Raising a lower bound for paired electrons, a few operators at a time: one C–N π bond and two N–H σ bonds of the methaniminium ion with the three bonds at N in one plane

The methaniminium ion (CH₄N⁺, SMILES C=[NH2+]), with the three bonds at N in one plane. Bond lengths in Å: C–N 1.26; N–H5, N–H6 1.02. We keep 6 electrons in 6 localized RHF/def2-SVP orbitals, and freeze the other 10. Filled in the mean field: 1 = σ(N–H5), 2 = σ(N–H6), 3 = π(C–N). Empty: 4 = π*(C–N), 5 = σ*(N–H5), 6 = σ*(N–H6).

We keep only the states in which every orbital is empty or holds a pair (seniority zero), so that each orbital is a pseudospin. Let b_p remove the pair from orbital p, and n_p = b_p†b_p. Operators on different orbitals commute, b_p b_p = 0 and b_p b_p† = 1 − n_p. Then H = Σ ε_p n_p + Σ_(p<q) [V_pq n_p n_q + K_pq (b_p†b_q + b_q†b_p)], where ε is the energy of a pair, V the repulsion of two pairs and K the exchange integral. It is defined by these rounded values, in millihartree, and any others are zero.
ε1 = −6881, ε2 = −6881, ε3 = −5986, ε4 = −4382, ε5 = −4617, ε6 = −4617
V12 = 1938, V13 = 1929, V14 = 1546, V15 = 2386, V16 = 1749, V23 = 1929, V24 = 1546, V25 = 1749, V26 = 2386, V34 = 1670, V35 = 1738, V36 = 1738, V45 = 1402, V46 = 1402, V56 = 1588
K12 = 24, K13 = 33, K14 = 19, K15 = 163, K16 = 20, K23 = 33, K24 = 19, K25 = 20, K26 = 163, K34 = 132, K35 = 16, K36 = 16, K45 = 10, K46 = 10, K56 = 16

E₀ is the lowest energy of this H for 3 pairs. Leaving out states can only raise the energy, so a lower bound for this H is not one for the whole active space. ⟨H⟩ is linear in the moments, the expectation values of normal-ordered products. As H is real, we can take the state to be real, so that a product and its adjoint have the same moment. Minimizing ⟨H⟩ over all values of the moments that meet a chosen set of necessary conditions is a semidefinite program, and gives a lower bound (the moment or sum-of-squares hierarchy, or bootstrap).

The conditions that we impose are:
- Products of occupations have the moments of some probability distribution over determinants with 3 pairs. Any other moment has the box bounds ±0.5.
- The square O†O has ⟨O†O⟩ ≥ 0 for every real combination O of the operators in a chosen basis, so that their moment matrix ⟨A†B⟩ is positive semidefinite. The basis can hold products of b, b† and n on up to two orbitals. The matrix has a block for each change in the number of pairs: b (with nb), b† (with nb†), b†b (with 1, n and nn), bb and b†b†. A moment enters the program when it first appears in H or in a condition, so a larger basis can bring new unknowns. So we test a candidate on the known part of its matrix, leaving out the operators whose products with it are new moments.

This H is small enough to diagonalize, so we do that first. To make a trial state, we take the main kets of the exact lowest state, and optimize and round their amplitudes. This trial state, which we don't normalize, gives an upper bound. Its kets list the orbitals that hold a pair.
ψ = 200|1 2 3⟩ − 31|1 2 4⟩ − 17|2 3 5⟩ − 17|1 3 6⟩ + 3|2 4 5⟩ + 3|1 4 6⟩ − |1 3 5⟩ − |2 3 6⟩ + |3 5 6⟩
Its energy is U ≈ −14000.428, and its correlation energy, counted from its first ket, is 48. The orbitals hold 1.99, 1.99, 1.95, 0.05, 0.01 and 0.01 electrons. By the gap we mean U minus the lower bound, and by a gain or loss a rise or fall of the lower bound. We also use E₀ to judge our progress and decide when to stop.

We start with these operators in the basis:
Block b: b1, b2, b3, b4, b5, b6
The bound is then −14081.8.

At each step we look for single operators or small groups that would rule out the current minimizer, and shortlist them, mainly by cheap estimates that use ψ. We try each candidate by solving again, and keep the one that raises the bound most per operator. Those that we show or work through are picked afterwards: the winner, and a sample that favours large gains and violations. Choices are made before rounding, and ties or very near ties are broken arbitrarily. Gains, losses and computed bounds follow from the rounded gaps, so a very small gain or loss shows as zero. Moments, matrix entries, weights and other diagnostics are each rounded from unrounded values, so they can disagree in the last digits, or show as zero when small. Numbers are computed in floating point unless they are called proved. Proved bounds are rounded outwards, and the windows between them come from the printed numbers, as do percentages. By the minimizer we mean the optimal moments, taken near their analytic centre if they aren't unique.

The dual solution is a certificate: it writes ⟨H⟩ as the bound plus nonnegative terms, such as weighted squares. A term's slack is its value in ψ, so the slacks add up to the gap and show where the bound, or ψ, falls short. In a tight certificate, an operator's square can therefore have a large weight only if the operator nearly annihilates ψ. A certificate's split into squares isn't unique, so squares that we quote in different places can come from different splits.

Step 1. The gap is 81.4. We try 21 candidates, and show 9.
(a) The minimizer has ⟨b1†b3⟩ = −0.5 (0.00 in ψ; coefficient 66 in ⟨H⟩, counting every term with this moment), ⟨n1⟩ = 1, ⟨n3⟩ = 0.97 and ⟨n1n3⟩ = 0.97. For O = b3 − 0.9 n1b3 + 0.4 b1,
⟨O†O⟩ = ⟨n3⟩ + 0.81⟨n1n3⟩ + 0.16⟨n1⟩ − 1.8⟨n1n3⟩ + 0.8⟨b1†b3⟩ = 0.97 + 0.79 + 0.16 − 1.75 − 0.40 = −0.23, against 0.18 in ψ.
Adding n1b3 would bring in 4 new moments. It gains 25.6.
(b) For O = n1b3† + n3b1†,
⟨O†O⟩ = [⟨n1⟩ − ⟨n1n3⟩] + [⟨n3⟩ − ⟨n1n3⟩] + 2⟨b1†b3⟩ = 0.03 + 0.00 − 1.00 = −0.97, against 0.03 in ψ.
Adding n1b3† and n3b1† gains 27.7.
(c) For O = b1 − 0.9 n3b1 + 0.5 b3,
⟨O†O⟩ = ⟨n1⟩ + 0.81⟨n1n3⟩ + 0.25⟨n3⟩ − 1.8⟨n1n3⟩ + ⟨b1†b3⟩ = 1.00 + 0.79 + 0.24 − 1.75 − 0.50 = −0.22, against 0.28 in ψ.
Adding n3b1 would bring in 4 new moments. It gains 19.0.
Gains from other candidates: n1 and b1†b3 → 24.6; n1, b1†b3 and n1n3 → 27.7; n2b3 → 25.6; n3b2 → 19.0; b1†, b2† and b3† → 76.0; n2b3† and n3b2† → 27.7.
We keep n1b3. To see why n1b3 and b3 go together, note that n1b3|1 2 3⟩ = b3|1 2 3⟩. So this ket of ψ is annihilated by n1b3 − b3. Its square averages to 0.007 in ψ, against 1.0 for n1b3 alone. The new certificate has n1b3 in the square of b3 − 0.96 n1b3 + 0.11 b1 + 0.08 b2, with weight 250.

Step 2. The gap is 55.8. We try 20 candidates.
Terms with most slack, taking at most one from each block: 37(0.5 + ⟨n1b2†b3⟩) has 18; 35(0.5 + ⟨b1†b2⟩) has 18; 19(0.5 + ⟨b2†b3⟩) has 9.
The off-diagonal moments that lower the minimizer's energy most, relative to ψ, are ⟨b2†b3⟩ = −0.5 (0.00 in ψ; coefficient 66 in ⟨H⟩), ⟨b1†b2⟩ = −0.5 (0.00 in ψ; coefficient 48 in ⟨H⟩), ⟨b1†b3⟩ = −0.07 (0.00 in ψ; coefficient 66 in ⟨H⟩) and ⟨b1†b5⟩ = −0.091 (−0.084 in ψ; coefficient 326 in ⟨H⟩).
As a check, we then solve for each operator not yet in block b, with these gains: n1b2 → 15.4; n1b4 → 0.0; n1b5 → 0.0; n1b6 → 1.3; n2b1 → 17.6; n2b3 → 24.6; n2b4 → 0.9; n2b5 → 0.4; n2b6 → 1.6; n3b1 → 2.1; n3b2 → 17.6; n3b4 → 0.0; n3b5 → 0.5; n3b6 → 0.0; n4b1 → 0.0; n4b2 → 0.0; n4b3 → 0.0; n4b5 → 0.0; n4b6 → 0.0; n5b1 → 0.0; n5b2 → 0.0; n5b3 → 1.5; n5b4 → 0.0; n5b6 → 0.0; n6b1 → 0.0; n6b2 → 0.0; n6b3 → 0.0; n6b4 → 0.0; n6b5 → 0.0.
The best of these is also the best of our candidates. We keep n2b3. Note that n2b3|1 2 3⟩ = b3|1 2 3⟩. So this ket of ψ is annihilated by n2b3 − b3. Its square averages to 0.007 in ψ, against 1.0 for n2b3 alone. The new certificate has n2b3 in the square of n2b3 − 0.73 b3 − 0.27 n1b3 − 0.1 b2, with weight 287.

In tables, O combines the new operators, and perhaps some already in the basis, so that its square has a negative average at the minimizer.

Step 3. The gap is 31.2. We try 21 candidates, and show 9.
Terms with most slack: 38(0.5 + ⟨b1†b2⟩) has 19; the square of b3 + 0.5 b5 + 0.5 b6 − 0.46 n1b3 + … with weight 392 has 7.
Off the diagonal, the energy is lowered most by ⟨b1†b2⟩ = −0.5 (0.00 in ψ; coefficient 48 in ⟨H⟩), ⟨b1†b3⟩ = −0.09 (0.00 in ψ; coefficient 66 in ⟨H⟩), ⟨b2†b3⟩ = −0.09 (0.00 in ψ; coefficient 66 in ⟨H⟩) and ⟨b1†b5⟩ = −0.093 (−0.084 in ψ; coefficient 326 in ⟨H⟩).
The minimizer has ⟨n1b2†b3⟩ = −0.12 (0.00 in ψ; coefficient 0 in ⟨H⟩), ⟨n2⟩ = 0.99, ⟨n1n3⟩ = 0.97, ⟨n2n3⟩ = 0.969 and ⟨n1n2n3⟩ = 0.96. For O = b2 + n1b3 − 0.9 n2b3 − 0.9 n3b2,
⟨O†O⟩ = ⟨n2⟩ + ⟨n1n3⟩ + 1.62⟨n2n3⟩ + 2⟨n1b2†b3⟩ − 1.8⟨n2n3⟩ − 1.8⟨n1n2n3⟩ = 0.990 + 0.970 + 1.570 − 0.240 − 1.744 − 1.728 = −0.182, against 0.055 in ψ.
Adding n3b2 would bring in 4 new moments. It gains 3.2.
Other candidates:
add | O | ⟨O†O⟩ | in ψ | gain
1, b1†b2, n2 | b1†b2 − 0.6 n2 + 0.8 | −0.75 | 0.053 | 19.0
n1, b1†b2 | b1†b2 + 0.4 n1 | −0.23 | 0.17 | 15.3
n1b2 | b2 − 0.9 n1b2 + 0.5 b1 | −0.23 | 0.27 | 17.7
n2b1 | b1 − 0.9 n2b1 + 0.5 b2 | −0.23 | 0.27 | 17.7
b1†, n1b2† | b1† + n1b2† | −1.0 | 0.02 | 19.0
b2†, n2b1† | b2† + n2b1† | −1.0 | 0.02 | 19.0
n1b2†, n2b1† | n1b2† + n2b1† | −1.0 | 0.02 | 19.0
n1b2†, n2b1†, n1b3† | n1b2† + n2b1† + 0.4 n1b3† | −1.2 | 0.02 | 22.7
We keep n1b2. Note that n1b2|1 2 3⟩ = b2|1 2 3⟩. So this ket of ψ is annihilated by n1b2 − b2. Its square averages to 0.007 in ψ, against 1.0 for n1b2 alone. The new certificate has n1b2 in the square of n1b2 − 0.92 b2 − 0.85 n2b3 + 0.83 n1b3 + …, with weight 152.

If a square averages to −v at the minimizer, forcing it up to zero should raise the bound by about kv²/2, where k is its stiffness. A new operator often gains more than that, since it allows other squares too. One extra solve gives the stiffness of every square: 1/k = gᵀ(∇²Φ)⁻¹g, where g is the gradient of that average with respect to the independent moments, and Φ = −μ Σ log det is the interior-point solver's barrier, summed over the blocks and scalar inequalities, at the central path's point with μ = gap/200. These estimates can be a poor guide, so we leave them out at steps where box bounds account for much of the gap, and out of a step's table, or its set of worked examples, if that has an estimate far above the gap.

Step 4. The gap is 13.46. We try 22 candidates, and show 8.
Terms with most slack: the square of b3 − 0.78 n1b3 + 0.64 b5 + 0.54 b2 + … with weight 282 has 7.0.
(a) The minimizer has ⟨n1b2†b3⟩ = −0.09 (0.00 in ψ; coefficient 0 in ⟨H⟩), ⟨b1†b3⟩ = −0.09 (0.00 in ψ; coefficient 66 in ⟨H⟩), ⟨b1†b2⟩ = −0.07 (0.00 in ψ; coefficient 48 in ⟨H⟩), ⟨n1⟩ = 0.99, ⟨n1n2⟩ = 0.98 and ⟨n1n3⟩ = 0.97. For O = b1† + n1b2† + n1b3†,
⟨O†O⟩ = [1 − ⟨n1⟩] + [⟨n1⟩ − ⟨n1n2⟩] + [⟨n1⟩ − ⟨n1n3⟩] + 2⟨b1†b2⟩ + 2⟨b1†b3⟩ + 2⟨n1b2†b3⟩ = 0.01 + 0.01 + 0.02 − 0.14 − 0.18 − 0.18 = −0.46, against 0.039 in ψ.
Adding b1†, n1b2† and n1b3† would give the enlarged matrix the lowest eigenvalue −0.16, whose eigenvector's square has stiffness 1800, which suggests a gain of 23, except that a gain can't exceed the gap. They gain 8.01.
(b) The minimizer has ⟨b2†b3⟩ = −0.09 (0.00 in ψ; coefficient 66 in ⟨H⟩), ⟨n2⟩ = 0.99, ⟨n3⟩ = 0.98 and ⟨n2n3⟩ = 0.967. For O = b3 − n2b3 + 0.9 b2 − 0.9 n3b2,
⟨O†O⟩ = ⟨n3⟩ + 1.81⟨n2n3⟩ + 0.81⟨n2⟩ − 3.62⟨n2n3⟩ + 1.8⟨b2†b3⟩ = 0.980 + 1.750 + 0.802 − 3.501 − 0.162 = −0.131, against 0.026 in ψ.
Adding n3b2 would bring in 4 new moments, and give eigenvalue −0.052 and stiffness 3800, so we expect 5.1. It gains 2.84.
Gains from other candidates: the constant, b2†b1 and b3†b1 → 4.03; b2†b1 and b3†b1 → 2.77; n2b1 → 1.33; b1†, b2† and b3† → 8.03; b1†, b2† and n1b3† → 8.01; b1†, b3† and n1b2† → 8.01.
We keep n3b2.

Step 5. The gap is 10.62. We try 23 candidates, and show 11.
(a) The minimizer has ⟨b1†b3⟩ = −0.09 (0.00 in ψ; coefficient 66 in ⟨H⟩), ⟨n1⟩ = 0.99, ⟨n3⟩ = 0.97 and ⟨n1n3⟩ = 0.959. For O = b3 − n1b3 + 0.9 b1 − 0.9 n3b1,
⟨O†O⟩ = ⟨n3⟩ + 1.81⟨n1n3⟩ + 0.81⟨n1⟩ − 3.62⟨n1n3⟩ + 1.8⟨b1†b3⟩ = 0.970 + 1.736 + 0.802 − 3.472 − 0.162 = −0.126, against 0.026 in ψ.
Adding n3b1 would bring in the new moments ⟨n3b1†b4⟩, ⟨n3b1†b5⟩ and ⟨n3b1†b6⟩, and give eigenvalue −0.041 and stiffness 2700, so we expect 2.3. It gains 2.77.
(b) The minimizer has ⟨b1†b2⟩ = −0.08 (0.00 in ψ; coefficient 48 in ⟨H⟩), ⟨n1n2⟩ = 0.99 and ⟨n1b2†b3⟩ = −0.01. For O = b1† + 0.7 n1b2† + 0.7 n1b3†,
⟨O†O⟩ = [1 − ⟨n1⟩] + 0.49[⟨n1⟩ − ⟨n1n2⟩] + 0.49[⟨n1⟩ − ⟨n1n3⟩] + 1.4⟨b1†b2⟩ + 1.4⟨b1†b3⟩ + 0.98⟨n1b2†b3⟩ = 0.01 + 0.00 + 0.02 − 0.11 − 0.13 − 0.01 = −0.22, against 0.023 in ψ.
Adding b1†, n1b2† and n1b3† would give eigenvalue −0.11 and stiffness 1800, so we expect 11, except that a gain can't exceed the gap. They gain 5.19.
Gains from other candidates: n2b1 → 1.93; n2b5 → 1.02; n3b6 → 0.50; n5b3 → 2.46; b1†, b2† and n1b3† → 5.19; n1b2† and n2b1† → 1.93; n1b2†, n2b1† and n2b3† → 3.60; b1†b2†, b1†b3† and b1†b5† → 5.32; b1†b3† and b1†b5† → 3.14.
We keep n3b1. Note that n3b1|1 2 3⟩ = b1|1 2 3⟩. So this ket of ψ is annihilated by n3b1 − b1. Its square averages to 0.023 in ψ, against 1.0 for n3b1 alone. The new certificate has n3b1 in the square of b3 − 0.87 n1b3 + 0.46 b1 − 0.46 n3b1 + …, with weight 61.

Step 6. The gap is 7.85. We try 21 candidates.
Off the diagonal, the energy is lowered most by ⟨b1†b2⟩ = −0.10 (0.00 in ψ; coefficient 48 in ⟨H⟩), ⟨b2†b6⟩ = −0.097 (−0.084 in ψ; coefficient 326 in ⟨H⟩), ⟨b1†b5⟩ = −0.096 (−0.084 in ψ; coefficient 326 in ⟨H⟩) and ⟨b1†b3⟩ = −0.018 (0.000 in ψ; coefficient 66 in ⟨H⟩).
As a check, we then solve for each operator not yet in block b, with these gains: n1b4 → 0.05; n1b5 → 0.00; n1b6 → 0.00; n2b1 → 2.38; n2b4 → 0.18; n2b5 → 2.08; n2b6 → 1.38; n3b4 → 0.32; n3b5 → 0.00; n3b6 → 1.33; n4b1 → 0.07; n4b2 → 0.00; n4b3 → 0.00; n4b5 → 0.00; n4b6 → 0.00; n5b1 → 0.00; n5b2 → 0.83; n5b3 → 0.47; n5b4 → 0.00; n5b6 → 0.00; n6b1 → 0.00; n6b2 → 0.10; n6b3 → 0.08; n6b4 → 0.00; n6b5 → 0.00.
The best of these is also the best of our candidates. We keep n2b1. Note that n2b1|1 2 3⟩ = b1|1 2 3⟩. So this ket of ψ is annihilated by n2b1 − b1. Its square averages to 0.007 in ψ, against 1.0 for n2b1 alone. The new certificate has n2b1 in the square of b1 + b2 − 0.95 n1b2 − 0.95 n2b1 + …, with weight 22.

Step 7. The gap is 5.47. We try 20 candidates, and show 9.
Terms with most slack: the square of n1b3 − n2b3 + 0.13 n3b1 − 0.13 n3b2 + … with weight 174 has 2.6.
(a) The minimizer has ⟨n1n2⟩ = 0.999 (0.986 in ψ), ⟨n1⟩ = 0.999, ⟨n1n6⟩ = 0.01 and ⟨n1b2†b6⟩ = −0.098. For O = n1b2† + 0.1 n1b6†,
⟨O†O⟩ = [⟨n1⟩ − ⟨n1n2⟩] + 0.01[⟨n1⟩ − ⟨n1n6⟩] + 0.2⟨n1b2†b6⟩ = 0.0000 + 0.0099 − 0.0196 = −0.0097, against 0.00024 in ψ.
Adding n1b2† and n1b6† would give eigenvalue −0.0089 and stiffness 53000, so we expect 2.1. They gain 1.14.
(b) The minimizer has ⟨n1n5⟩ = 0.0091 (0.000 in ψ), ⟨b1†b5⟩ = −0.098 (−0.084 in ψ; coefficient 326 in ⟨H⟩) and ⟨n5⟩ = 0.010. For O = b5 − 0.6 n1b5 + 0.1 b1,
⟨O†O⟩ = ⟨n5⟩ + 0.36⟨n1n5⟩ + 0.01⟨n1⟩ − 1.2⟨n1n5⟩ + 0.2⟨b1†b5⟩ = 0.0100 + 0.0033 + 0.0100 − 0.0109 − 0.0196 = −0.0072, against 0.00023 in ψ.
Adding n1b5 would bring in 4 new moments, and give eigenvalue −0.0055 and stiffness 140000, so we expect 2.1. It gains 1.14.
(c) The minimizer has ⟨n3n5⟩ = 0.001 (0.007 in ψ), ⟨n3b1†b5⟩ = −0.094 (−0.082 in ψ; coefficient 0 in ⟨H⟩) and ⟨n1n3⟩ = 0.96. For O = n3b5 + 0.1 n3b1,
⟨O†O⟩ = ⟨n3n5⟩ + 0.01⟨n1n3⟩ + 0.2⟨n3b1†b5⟩ = 0.0010 + 0.0096 − 0.0188 = −0.0082, against 0.00025 in ψ.
Adding n3b5 would bring in 4 new moments, and give eigenvalue −0.014 and stiffness 22000, so we expect 2.2. It gains 1.11.
Gains from other candidates: b2†b1 and b6†b1 → 1.14; n2b6 → 1.14; n3b4 → 0.34; n3b6 → 1.11; n2b1† and n2b5† → 1.14; b2b3 and b3b6 → 1.09.
We keep n1b5.

Step 8. The gap is 4.33. We try 22 candidates, and show 10.
(a) The minimizer has ⟨n3n6⟩ = 0.001 (0.007 in ψ), ⟨n3b2†b6⟩ = −0.095 (−0.082 in ψ; coefficient 0 in ⟨H⟩) and ⟨n2n3⟩ = 0.97. For O = n3b6 + 0.1 n3b2,
⟨O†O⟩ = ⟨n3n6⟩ + 0.01⟨n2n3⟩ + 0.2⟨n3b2†b6⟩ = 0.0010 + 0.0097 − 0.0190 = −0.0083, against 0.00025 in ψ.
Adding n3b6 would bring in 5 new moments, and give eigenvalue −0.014 and stiffness 22000, so we expect 2.2. It gains 1.16.
(b) The minimizer has ⟨n2⟩ = 0.9992 (0.993 in ψ), ⟨n3⟩ = 0.97, ⟨b2†b3⟩ = −0.005 and ⟨n2b3†b6⟩ = −0.01. For O = b2† + 0.1 n2b3† + 0.1 n3b6†,
⟨O†O⟩ = [1 − ⟨n2⟩] + 0.01[⟨n2⟩ − ⟨n2n3⟩] + 0.01[⟨n3⟩ − ⟨n3n6⟩] + 0.2⟨b2†b3⟩ + 0.2⟨n3b2†b6⟩ + 0.02⟨n2b3†b6⟩ = 0.0008 + 0.0003 + 0.0097 − 0.0010 − 0.0190 − 0.0002 = −0.0094, against 0.00070 in ψ.
Adding b2†, n2b3† and n3b6† would give eigenvalue −0.0093 and stiffness 82000, so we expect 3.5. They gain 1.87.
Gains from other candidates: b2†b1, b3†b1 and b6†b1 → 1.76; n2 and b2†b6 → 1.17; n2b6 → 1.17; n3b4 → 0.35; b2†, n2b3† and n2b6† → 1.93; b2†, n2b6† and n6b2† → 1.17; b3†, n3b2† and n3b6† → 1.87; n2b3†, n3b2† and n3b6† → 1.87.
We keep n2b6.

Step 9. The gap is 3.16. We try 21 candidates, and show 13.
Terms with most slack: the square of b4 + 0.25 n1b5 + 0.25 n2b6 + 0.25 b5 + … with weight 614 has 1.0.
(a) The minimizer has ⟨b1†b3⟩ = −0.014 (0.000 in ψ; coefficient 66 in ⟨H⟩), ⟨n1⟩ = 0.992, ⟨n3⟩ = 0.974, ⟨n3n4⟩ = 0, ⟨b3†b4⟩ = −0.155 and ⟨n3b1†b4⟩ = −0.021. For O = b3† + 0.8 b1† + 0.2 n3b4†,
⟨O†O⟩ = [1 − ⟨n3⟩] + 0.64[1 − ⟨n1⟩] + 0.04[⟨n3⟩ − ⟨n3n4⟩] + 1.6⟨b1†b3⟩ + 0.4⟨b3†b4⟩ + 0.32⟨n3b1†b4⟩ = 0.026 + 0.005 + 0.039 − 0.022 − 0.062 − 0.007 = −0.021, against 0.0066 in ψ.
Adding b1†, b3† and n3b4† would give eigenvalue −0.013 and stiffness 35000, so we expect 3.0. They gain 0.79.
(b) The minimizer has ⟨n1b3†b5⟩ = −0.008 (0.000 in ψ; coefficient 0 in ⟨H⟩). For A = b1†b3† and B = b1†b5†,
⟨A†A⟩ = 1 − ⟨n1⟩ − ⟨n3⟩ + ⟨n1n3⟩ = 0
⟨A†B⟩ = ⟨b3†b5⟩ − ⟨n1b3†b5⟩ = 0.0012, ⟨B†B⟩ = 1 − ⟨n1⟩ − ⟨n5⟩ + ⟨n1n5⟩ = 0
So O = A − B has ⟨O†O⟩ = −0.0024, against 0.00024 in ψ.
Adding b1†b3† and b1†b5† would give eigenvalue −0.0012 and stiffness 350000, so we expect 0.25. They gain 0.34.
(c) The minimizer has ⟨n1b3†b5⟩ = −0.008 (0.000 in ψ; coefficient 0 in ⟨H⟩). For A = b1†b5†, B = b1†b3† and C = b1†b4†,
⟨A†A⟩ = 1 − ⟨n1⟩ − ⟨n5⟩ + ⟨n1n5⟩ = 0
⟨A†B⟩ = ⟨b3†b5⟩ − ⟨n1b3†b5⟩ = 0.0012, ⟨B†B⟩ = 1 − ⟨n1⟩ − ⟨n3⟩ + ⟨n1n3⟩ = 0
⟨A†C⟩ = ⟨b4†b5⟩ − ⟨n1b4†b5⟩ = 0.0017, ⟨B†C⟩ = ⟨b3†b4⟩ − ⟨n1b3†b4⟩ = −0.0009, ⟨C†C⟩ = 1 − ⟨n1⟩ − ⟨n4⟩ + ⟨n1n4⟩ = 0.008
So O = A − 0.9B − 0.3C has ⟨O†O⟩ = −0.0029, against 0.00017 in ψ.
Adding b1†b3†, b1†b4† and b1†b5† would give eigenvalue −0.0016 and stiffness 320000, so we expect 0.41. They gain 0.57.
Gains from other candidates: b2†b1, b3†b1 and b4†b1 → 0.64; n2b4 → 0.07; n3b4 → 0.41; n4b1 → 0.09; n4b2 → 0.09; n5b2 → 0.09; n5b3 → 0.34; n6b3 → 0.34; b2†, b3† and b4† → 0.80; b2†, b3† and n3b4† → 0.79.
We keep n3b4.

Step 10. The gap is 2.752. We try 21 candidates, and show 9.
Off the diagonal, the energy is lowered most by ⟨b1†b5⟩ = −0.088 (−0.084 in ψ; coefficient 326 in ⟨H⟩), ⟨b2†b6⟩ = −0.088 (−0.084 in ψ; coefficient 326 in ⟨H⟩), ⟨b1†b3⟩ = −0.014 (0.000 in ψ; coefficient 66 in ⟨H⟩) and ⟨b2†b3⟩ = −0.014 (0.000 in ψ; coefficient 66 in ⟨H⟩).
add | lowest eigenvector of the enlarged matrix | eigenvalue −v | eigenvector's square in ψ | k | kv²/2 | gain
n1b6 | 0.7 b6 − 0.6 n1b6 + 0.5 n2b6 + 0.03 n2b1 + … | −0.00014 | 0.000086 | 1600000 | 0.016 | 0.019
n2b5 | 0.7 b5 − 0.6 n2b5 + 0.5 n1b5 + 0.03 n1b2 + … | −0.00014 | 0.000086 | 1600000 | 0.016 | 0.019
n3b5 | 0.7 n1b5 + 0.6 n3b5 − 0.3 b5 + 0.04 n3b1 + … | −0.00011 | 0.000061 | 8400000 | 0.051 | 0.088
n5b2 | 0.7 b5 + 0.4 n1b2 − 0.4 b2 + 0.4 n5b2 + … | −0.00029 | 0.00010 | 1700000 | 0.071 | 0.078
n5b3 | 0.7 b5 + 0.4 n1b3 − 0.4 b3 + 0.4 n5b3 + … | −0.00059 | 0.00017 | 1900000 | 0.33 | 0.290
b1†, b3†, b4† | 0.8 b3† + 0.6 b1† + 0.1 b4† | −0.011 | 0.0028 | 53000 | 3.2 | 0.758
b1†, b3†, n3b4† | 0.8 b3† + 0.6 b1† + 0.1 n3b4† | −0.012 | 0.0028 | 51000 | 3.7 | 0.756
b2†, b3†, n3b4† | 0.8 b3† + 0.6 b2† + 0.1 n3b4† | −0.012 | 0.0028 | 51000 | 3.7 | 0.756
b2†b3†, b2†b6† | 0.7 b2†b3† − 0.7 b2†b6† | −0.0011 | 0.00012 | 340000 | 0.21 | 0.220
We keep n5b3.

Step 11. The gap is 2.462. We try 21 candidates, and show 8.
add | eigenvector | −v | in ψ | k | kv²/2 | gain
b1†b3, b5†b3, n1n5 | 0.7 n1n5 + 0.7 b1†b3 + 0.07 b5†b3 | −0.012 | 0.0001 | 7900 | 0.57 | 0.397
n4b2 | 0.7 b4 + 0.4 n3b2 + 0.4 n4b2 − 0.4 b2 + … | −0.00079 | 0.00023 | 250000 | 0.078 | 0.088
n5b1 | 0.8 n5b1 + 0.5 n5b3 − 0.3 n1b3 − 0.2 n3b1 + … | −0.012 | 0.0053 | 4000 | 0.29 | 0.300
n6b1 | 0.7 b6 + 0.4 n2b1 − 0.4 b1 + 0.4 n6b1 + … | −0.00030 | 0.00010 | 1700000 | 0.077 | 0.083
n6b3 | 0.7 b6 + 0.5 n2b3 + 0.4 n6b3 − 0.3 b3 + … | −0.00063 | 0.00017 | 1700000 | 0.34 | 0.307
b3†, b4†, n3b2† | 0.8 b3† + 0.6 n3b2† + 0.1 b4† | −0.012 | 0.0027 | 55000 | 4.0 | 0.739
b1b3, b1b5, b3b5 | 0.7 b1b5 + 0.7 b3b5 + 0.07 b1b3 | −0.012 | 0.0001 | 8000 | 0.58 | 0.402
b1b5, b3b5 | 0.8 b1b5 + 0.6 b3b5 | −0.0083 | 0.0024 | 9400 | 0.32 | 0.300
We keep n6b3.

Step 12. The gap is 2.155. We try 21 candidates, and show 11.
Terms with most slack: the square of b5 + b6 + 0.91 n3b4 + 0.16 b3 + … with weight 518 has 0.8.
(a) The minimizer has ⟨n1b2†b3⟩ = −0.013 (0.000 in ψ; coefficient 0 in ⟨H⟩), ⟨n2b1†b3⟩ = −0.013 (0.000 in ψ; coefficient 0 in ⟨H⟩), ⟨b1†b2⟩ = −0.008 (0.001 in ψ; coefficient 48 in ⟨H⟩), ⟨n1⟩ = 0.992, ⟨n2⟩ = 0.992, ⟨n1n2⟩ = 0.984 and ⟨n2n3⟩ = 0.968. For O = b1† + n1b2† + 0.8 n2b3†,
⟨O†O⟩ = [1 − ⟨n1⟩] + [⟨n1⟩ − ⟨n1n2⟩] + 0.64[⟨n2⟩ − ⟨n2n3⟩] + 2⟨b1†b2⟩ + 1.6⟨n2b1†b3⟩ + 1.6⟨n1b2†b3⟩ = 0.008 + 0.008 + 0.015 − 0.016 − 0.021 − 0.021 = −0.027, against 0.031 in ψ.
Adding b1†, n1b2† and n2b3† would give eigenvalue −0.010 and stiffness 13000, so we expect 0.65. They gain 0.275.
(b) The minimizer has ⟨n5b1†b3⟩ = −0.012 (0.000 in ψ; coefficient 0 in ⟨H⟩), ⟨n1n5⟩ = 0.000 and ⟨n3n5⟩ = 0.008. For O = n5b1 + 0.7 n5b3,
⟨O†O⟩ = ⟨n1n5⟩ + 0.49⟨n3n5⟩ + 1.4⟨n5b1†b3⟩ = 0.0000 + 0.0039 − 0.0168 = −0.0129, against 0.0035 in ψ.
Adding n5b1 would bring in 7 new moments, and give eigenvalue −0.012 and stiffness 3800, so we expect 0.27. It gains 0.306.
Gains from other candidates: n1, b1†b5 and b3†b5 → 0.412; n4b1 → 0.053; n4b2 → 0.053; n6b1 → 0.035; n6b2 → 0.306; b2†, n2b1† and n1b3† → 0.275; b3†, n1b2† and n2b1† → 0.275; b1b3, b1b5 and b3b5 → 0.404; b1b5 and b3b5 → 0.303.
We keep n5b1.

Step 13. The gap is 1.849. We try 21 candidates, and show 7.
(a) The minimizer has ⟨n6b2†b3⟩ = −0.013 (0.000 in ψ; coefficient 0 in ⟨H⟩), ⟨n2n3⟩ = 0.97, ⟨n2n6⟩ = 0.000, ⟨n3n6⟩ = 0.008, ⟨n2b3†b6⟩ = −0.01 and ⟨n3b2†b6⟩ = −0.09. For O = b2b6 + b3b6 + 0.1 b2b3,
⟨O†O⟩ = ⟨n2n6⟩ + ⟨n3n6⟩ + 0.01⟨n2n3⟩ + 2⟨n6b2†b3⟩ + 0.2⟨n2b3†b6⟩ + 0.2⟨n3b2†b6⟩ = 0.000 + 0.008 + 0.010 − 0.026 − 0.002 − 0.018 = −0.028, against 0.0003 in ψ.
Adding b2b3, b2b6 and b3b6 would give eigenvalue −0.014 and stiffness 8100, so we expect 0.79. They gain 0.432.
(b) The minimizer has ⟨b1†b2⟩ = −0.008 (0.001 in ψ; coefficient 48 in ⟨H⟩). For A = b1†b5† and B = b2†b5†,
⟨A†A⟩ = 1 − ⟨n1⟩ − ⟨n5⟩ + ⟨n1n5⟩ = 0.0002
⟨A†B⟩ = ⟨b1†b2⟩ − ⟨n5b1†b2⟩ = −0.0077, ⟨B†B⟩ = 1 − ⟨n2⟩ − ⟨n5⟩ + ⟨n2n5⟩ = 0.008
So O = A + 0.6B has ⟨O†O⟩ = −0.0062, against 0.0031 in ψ.
Adding b1†b5† and b2†b5† would give eigenvalue −0.0046 and stiffness 110000, so we expect 1.2. They gain 0.230.
(c) For O = n6b2 + 0.8 n6b3,
⟨O†O⟩ = ⟨n2n6⟩ + 0.64⟨n3n6⟩ + 1.6⟨n6b2†b3⟩ = 0.0000 + 0.0051 − 0.0208 = −0.0157, against 0.0045 in ψ.
Adding n6b2 would bring in 8 new moments, and give eigenvalue −0.014 and stiffness 3900, so we expect 0.38. It gains 0.330.
Gains from other candidates: n4b2 → 0.055; n5b2 → 0.218; b3†, n3b2† and n3b4† → 0.440; b1†b5†, b2†b5† and b3†b5† → 0.337.
We keep n6b2. The new certificate has n6b2 in the square of n6b2 + 0.31 b6 + 0.21 n6b3 + 0.17 n2b6 + …, with weight 145.

Steps 14 to 21, showing only what we keep:
step | gap | add | O | ⟨O†O⟩ | in ψ | gain
14 | 1.519 | n5b2 | b2 − n1b2 − 0.8 n5b2 + 0.7 b1 − 0.7 n2b1 | −0.0063 | 0.0045 | 0.229
15 | 1.290 | n3b5 | n3b5 + 0.8 n1b5 + 0.09 n3b1 + 0.02 n3b2 | −0.00015 | 0.00015 | 0.062
16 | 1.228 | b1†b5†, b3†b5†, b4†b5† | b1†b5† + b3†b5† + 0.2 b4†b5† | −0.0075 | 0.0020 | 0.205
17 | 1.023 | b2†b5† | b3†b5† + 0.5 b2†b5† + 0.16 b4†b5† | −0.0030 | 0.0018 | 0.131
18 | 0.892 | n3b6 | n3b6 + 0.8 n2b6 + 0.09 n3b2 + 0.02 n3b1 | −0.00014 | 0.00015 | 0.089
19 | 0.803 | b5†b6† | b1†b5† + b2†b5† + 0.1 b5†b6† | −0.0028 | 0.00010 | 0.039
20 | 0.764 | n5b6 | n5b6 + 0.9 b4 | −0.26 | 0.019 | 0.133
21 | 0.631 | b1†b2†, b1†b3† | b1†b2† + b1†b3† | −0.0026 | 0.00024 | 0.061

With 24 operators added, the bound is −14000.998 and the gap is 0.570. We stop here, because little is left to gain in this way.

Gains from completing one block: b†b → 0.166; b → 0.017; b† → 0.166; bb → 0.156; b†b† → 0.012.
Putting every allowed operator into the basis would leave a gap of 0.404.

To see which of the first 18 choices still matter, we take each out of the final basis in turn:
operators | gain when added | loss if removed now
n1b3 | 25.6 | 0.054
n2b3 | 24.6 | 0.051
n1b2 | 17.7 | 0.058
n3b2 | 2.84 | 0.001
n3b1 | 2.77 | 0.008
n2b1 | 2.38 | 0.026
n1b5 | 1.14 | 0.031
n2b6 | 1.17 | 0.028
n3b4 | 0.41 | 0.000
n5b3 | 0.290 | 0.412
n6b3 | 0.307 | 0.033
n5b1 | 0.306 | 0.733
n6b2 | 0.330 | 0.029
n5b2 | 0.229 | 0.300
n3b5 | 0.062 | 0.084
b1†b5†, b3†b5†, b4†b5† | 0.205 | 0.591
b2†b5† | 0.131 | 0.356
n3b6 | 0.089 | 0.008

The sum-of-squares certificate for the conditions that we chose, rounded to rational numbers and verified in exact arithmetic, proves E₀ ≥ −14000.998. These are some of its main squares:
weight | operator | slack
5528 | n1b5 − 0.55 b5 + 0.08 n3b5 − 0.05 b1 + … | 0.16
2855 | n2b6 − 0.39 b6 − 0.16 n5b6 + 0.11 n6b2 + … | 0.06
1202 | n3b5 + 0.4 b6 − 0.32 b5 − 0.28 n3b6 + … | 0.02
856 | b4 + 0.15 b3 + … | 0.10
641 | n3b6 − 0.4 b6 − 0.4 b5 − 0.1 n5b6 + … | 0.03
301 | b6 + 0.46 n5b6 + 0.39 n5b1 + 0.29 b3 + … | 0.06

With the trial state, we have proved −14000.998 ≤ E₀ ≤ −14000.427, a window of 0.571, or 1.2% of ψ's correlation energy. Our earlier diagonalization gave E₀ ≈ −14000.832, so the lower bound is off by 0.166 and the upper by 0.405.